A stack of five layers of electrons and holes

Fermions with the Coulomb interaction fill parallel planes, each with density 1/(πr_s²) and a neutralizing background in that plane, with no tunnelling. In Hartree units, we bound the ground-state energy per particle, ε, for d = 6, 30 and 40.

Layer | Height z | Charge | r_s | Flavours | Principal masses
1 | 0 | −1 | 15 | 4 | 1, 5
2 | d | 1 | 15 | 2 | 1, 2
3 | 2d | 1 | 20 | 4 | 0.5, 2.5
4 | 4d | −1 | 30 | 6 | 0.5
5 | 5d | −1 | 20 | 2 | 1

Bounds on ε are rounded outwards (lower ones down, upper ones up). Gaps and the trial's gain come from the printed numbers.

A layer with ν flavours has kinetic energy at least t = 1/(ν m r_s²), and its Fermi sea has the exchange energy −8/(3π√ν r_s), with m the masses' geometric mean and exchange reduced by the ellipse. From above, each layer is independently a sea, a polarized sea or a crystal (a polarized determinant of Gaussians on a triangular lattice). Let x be its share of the particles.

Layer | Share x | t | Exchange | Best state | Kinetic | Potential
1 | 16/54 | 0.000497 | −0.0272 | crystal | 0.00631 | −0.06753
2 | 16/54 | 0.00157 | −0.0397 | crystal | 0.00789 | −0.06753
3 | 9/54 | 0.000559 | −0.0204 | crystal | 0.00601 | −0.04970
4 | 4/54 | 0.000370 | −0.0116 | crystal | 0.00445 | −0.03313
5 | 9/54 | 0.00125 | −0.0300 | crystal | 0.00592 | −0.05065
So Σxt = 0.00094 and ε ≤ −0.0526.

From below (Onsager, Lieb–Narnhofer), smear each charge of layer i, and its background, over a ball of radius Rᵢ, and let zᵢⱼ be the layers' distances. By Newton's theorem that can only lower repulsion, and leaves attraction alone if Rᵢ + Rⱼ ≤ zᵢⱼ. The smeared energy is positive, once the self-energies 3x/(5R) are added. A sheet's potential is −2πn|z|, so unsmearing the backgrounds costs xᵢ⟨|zᵢⱼ + h − h′| − zᵢⱼ⟩/r_s,j² for each ordered pair of layers, h and h′ being heights in their balls. Within a layer that's 18xR/(35r_s²). For hollow shells 3/5 and 18/35 become 1/2 and 2/3.

d = 6 | 1 | 2 | 3 | 4 | 5
R | 3 | 3 | 6.7 | 5.3 | 11.3
R/r_s | 0.20 | 0.20 | 0.34 | 0.18 | 0.57
self-energy | 0.05926 | 0.05926 | 0.01493 | 0.00839 | 0.00885
own background | 0.00203 | 0.00203 | 0.00144 | 0.00022 | 0.00242
Opposite charges about touch for 1–2 (3 + 3 ≤ 6), 3–4 (6.7 + 5.3 ≤ 12) and 3–5 (6.7 + 11.3 ≤ 18). The overlap 4–5 (5.3 + 11.3 > 6) costs 0.00029 and 2–3 (3 + 6.7 > 6) costs 0.00007. So ε ≥ 0.00094 − 0.15069 − 0.00814 − 0.00036, which certifies −0.1583.

d = 30 | 1 | 2 | 3 | 4 | 5
R | 15 | 15 | 21.4 | 28.2 | 21
R/r_s | 1.0 | 1.0 | 1.1 | 0.94 | 1.1
self-energy | 0.01185 | 0.01185 | 0.00467 | 0.00158 | 0.00476
own background | 0.01016 | 0.01016 | 0.00459 | 0.00119 | 0.00450
Opposite charges about touch for 1–2 (15 + 15 ≤ 30). The overlap 4–5 (28.2 + 21 > 30) costs 0.00008. The remaining overlap 2–3 costs less than 0.00001. So ε ≥ 0.00094 − 0.03471 − 0.03060 − 0.00009, which certifies −0.0645.

d = 40 | 1 | 2 | 3 | 4 | 5
R | 16.2 | 16.2 | 21.6 | 31.4 | 21.5
R/r_s | 1.1 | 1.1 | 1.1 | 1.0 | 1.1
self-energy | 0.01097 | 0.01097 | 0.00463 | 0.00142 | 0.00465
own background | 0.01097 | 0.01097 | 0.00463 | 0.00133 | 0.00461
The overlap 4–5 costs less than 0.00001. So ε ≥ 0.00094 − 0.03264 − 0.03251 − 0.00001, which certifies −0.0643.

ε ≥ | d = 6 | d = 30 | d = 40
equal shells | −0.1729 (R = 3) | −0.0679 (R = 14.5) | −0.0679 (R = 14.5)
unequal shells | −0.1362 | −0.0669 | −0.0668
unequal balls | −0.1583 | −0.0645 | −0.0643
best gap/0.0535, the trial's gain over Σxt | 156% | 22% | 22%